Thermal correlation of the spin-½ XYZ model on the Lieb lattice at T = 25

The infinite Lieb lattice has sites A, B and C in each cell (x,y). The bonds are A–B, A–B(−1,0), A–C, A–C(0,−1) and their translates, where a bare letter means cell 0. Each site has Pauli matrices X, Y, Z, and H is the sum of −XᵢXⱼ − 2 YᵢYⱼ − 4 ZᵢZⱼ over bonds. Bound ⟨Z₁Z₂⟩, where spin 1 is on A and spin 2 is on B, in any equilibrium state at temperature T = 25 that has all of H's symmetries.

Bounds are rounded outwards (lower ones down, upper ones up), unless marked "about". Gaps come from the printed numbers.

In equilibrium no local operator a can lower the free energy, which gives the energy–entropy balance ⟨a†[H,a]⟩/T ≥ ⟨a†a⟩ ln(⟨a†a⟩/⟨aa†⟩). The right side is convex, and so at least its tangent (1 + t)⟨a†a⟩ − c⟨aa†⟩ whenever c ≥ eᵗ.

Number the nearby sites 3 = B(−1,0), 4 = C, 5 = C(0,−1), 6 = A(1,0). Then [H, X₁] = 4iZ₁Y₂ − 8iY₁Z₂ + 4iZ₁Y₃ − 8iY₁Z₃ + 4iZ₁Y₄ − 8iY₁Z₄ + 4iZ₁Y₅ − 8iY₁Z₅ and [H, Z₁] = 2iY₁X₂ − 4iX₁Y₂ + 2iY₁X₃ − 4iX₁Y₃ + 2iY₁X₄ − 4iX₁Y₄ + 2iY₁X₅ − 4iX₁Y₅, and so on. Symmetry, with complex conjugation, reduces the averages needed below to m₁ = ⟨Z₁Z₂⟩, m₂ = ⟨X₁X₂⟩, m₃ = ⟨Y₁Y₂⟩, m₄ = ⟨Z₁Z₆⟩, m₅ = ⟨Z₂Z₃⟩, m₆ = ⟨Z₂Z₄⟩, m₇ = ⟨X₁X₆⟩, m₈ = ⟨Y₁Y₆⟩, m₉ = ⟨Y₂Y₃⟩, m₁₀ = ⟨Y₂Y₄⟩, m₁₁ = ⟨X₂X₃⟩ and m₁₂ = ⟨X₂X₄⟩. Each inequality is scaled to whole numbers.

For a lower bound:
a = X₁X₂ − Y₁Y₂ has ⟨a†a⟩ = 2 + 2m₁, ⟨aa†⟩ = 2 + 2m₁ and ⟨a†[H,a]⟩ = 64m₁ + 8m₂ + 16m₃ + 16m₄ + 16m₅ + 32m₆, and with t = 0, c = 1 gives 8m₁ + m₂ + 2m₃ + 2m₄ + 2m₅ + 4m₆ ≥ 0.
a = −iY₂ − Z₁X₂ has ⟨a†a⟩ = 2 − 2m₁, ⟨aa†⟩ = 2 + 2m₁ and ⟨a†[H,a]⟩ = −16 + 32m₁ + 12m₂ + 20m₃ − 16m₄, and with t = 0, c = 1 gives −4 + 33m₁ + 3m₂ + 5m₃ − 4m₄ ≥ 0.
a = −iY₂ − X₁Z₂ − iY₁ has ⟨a†a⟩ = 3 − 2m₁ + 2m₂ + 2m₃, ⟨aa†⟩ = 3 + 2m₁ − 2m₂ + 2m₃ and ⟨a†[H,a]⟩ = −12 + 76m₁ + 4m₃ − 16m₅ − 32m₆ + 4m₇, and with t = 1/8, c = 17/15 gives −273 + 4534m₁ − 2710m₂ + 106m₃ − 384m₅ − 768m₆ + 96m₇ ≥ 0.
a = X₂ + X₁ + iY₁Z₂ + iZ₁Y₂ has ⟨a†a⟩ = 4 − 4m₁ + 4m₂ + 4m₃, ⟨aa†⟩ = 4 + 4m₁ + 4m₂ − 4m₃ and ⟨a†[H,a]⟩ = −16 + 80m₁ + 16m₃ − 16m₄ − 16m₅ − 32m₆ + 4m₇ + 8m₈ + 8m₉ + 16m₁₀ + 4m₁₁ + 8m₁₂, and with t = 1/8, c = 17/15 gives −91 + 1835m₁ + 5m₂ − 1259m₃ − 96m₄ − 96m₅ − 192m₆ + 24m₇ + 48m₈ + 48m₉ + 96m₁₀ + 24m₁₁ + 48m₁₂ ≥ 0.
a = −iY₂ + X₁Z₂ + iY₁ − Z₁X₂ has ⟨a†a⟩ = 4 − 4m₁ − 4m₂ − 4m₃, ⟨aa†⟩ = 4 + 4m₁ + 4m₂ − 4m₃ and ⟨a†[H,a]⟩ = −40 + 104m₁ + 56m₂ + 72m₃ − 16m₄ − 16m₅ − 32m₆ − 4m₇ − 8m₈ − 8m₉ − 16m₁₀ − 4m₁₁ − 8m₁₂, and with t = −1/4, c = 11/14 gives −255 + 1803m₁ + 1467m₂ + 479m₃ − 112m₄ − 112m₅ − 224m₆ − 28m₇ − 56m₈ − 56m₉ − 112m₁₀ − 28m₁₁ − 56m₁₂ ≥ 0.
Added with weights 1684, 468, 5, 8, 7, these make −5750 + 78887m₁ − 153m₂ − 481m₃ − 56m₄ − 104m₅ − 208m₆ + 476m₇ − 8m₈ − 8m₉ − 16m₁₀ − 4m₁₁ − 8m₁₂ ≥ 0. As no m exceeds 1 in size, m₁ ≥ 4228/78887, about 0.054.

For an upper bound:
a = −iY₂ + Z₁X₂ has ⟨a†a⟩ = 2 + 2m₁, ⟨aa†⟩ = 2 − 2m₁ and ⟨a†[H,a]⟩ = 16 + 32m₁ + 12m₂ + 12m₃ + 16m₄, and with t = 1/2, c = 5/3 gives 73 − 379m₁ + 36m₂ + 36m₃ + 48m₄ ≥ 0.
a = X₂ − X₁ + iY₁Z₂ − iZ₁Y₂ has ⟨a†a⟩ = 4 + 4m₁ − 4m₂ + 4m₃, ⟨aa†⟩ = 4 − 4m₁ − 4m₂ − 4m₃ and ⟨a†[H,a]⟩ = 48 + 112m₁ − 32m₂ + 80m₃ + 16m₄ + 16m₅ + 32m₆ − 4m₇ + 8m₈ + 8m₉ + 16m₁₀ − 4m₁₁ − 8m₁₂, and with t = 1, c = 11/4 gives 123 − 363m₁ − 107m₂ − 395m₃ + 16m₄ + 16m₅ + 32m₆ − 4m₇ + 8m₈ + 8m₉ + 16m₁₀ − 4m₁₁ − 8m₁₂ ≥ 0.
a = −iY₂ − X₁Z₂ + iY₁ + Z₁X₂ has ⟨a†a⟩ = 4 + 4m₁ + 4m₂ − 4m₃, ⟨aa†⟩ = 4 − 4m₁ − 4m₂ − 4m₃ and ⟨a†[H,a]⟩ = 40 + 104m₁ + 56m₂ − 8m₃ + 16m₄ + 16m₅ + 32m₆ + 4m₇ − 8m₈ − 8m₉ − 16m₁₀ + 4m₁₁ + 8m₁₂, and with t = 1, c = 11/4 gives 115 − 371m₁ − 419m₂ − 83m₃ + 16m₄ + 16m₅ + 32m₆ + 4m₇ − 8m₈ − 8m₉ − 16m₁₀ + 4m₁₁ + 8m₁₂ ≥ 0.
Added with weights 13, 1, 1, these make 1187 − 5661m₁ − 58m₂ − 10m₃ + 656m₄ + 32m₅ + 64m₆ ≥ 0. As no m exceeds 1 in size, m₁ ≤ 223/629, about 0.355.

Imposing this for every a on k connected sites, at 12 equally spaced t up to ±0.6875, with stationarity and positive density matrices on k + 1 sites, is a semidefinite program. Gaps are relative to a 14-site cluster's uncertified 0.15.
k | shapes of k sites | unknown averages | m₁ ≥ | m₁ ≤ | gap | time
1 | 2 | 3 | −0.202 | 1.000 | 801% | 0.1 s
2 | 1 | 12 | 0.075 | 0.315 | 160% | 0.09 s
3 | 3 | 75 | 0.119 | 0.198 | 53% | 2 s

At k = 3, the range is [−0.961, 0.995] without the balance inequalities, [0.119, 0.358] with only the negative t, [0.102, 0.198] with only the positive t, and [0.118, 0.201] with four t up to ±0.5625. Leaving out stationarity changes neither end by as much as 0.001. At other temperatures, with the t spaced to suit, it is [0.037, 0.042] at T = 100, [0.070, 0.088] at T = 50, [0.162, 0.482] at T = 25/2 and [0.177, 0.837] at T = 25/4.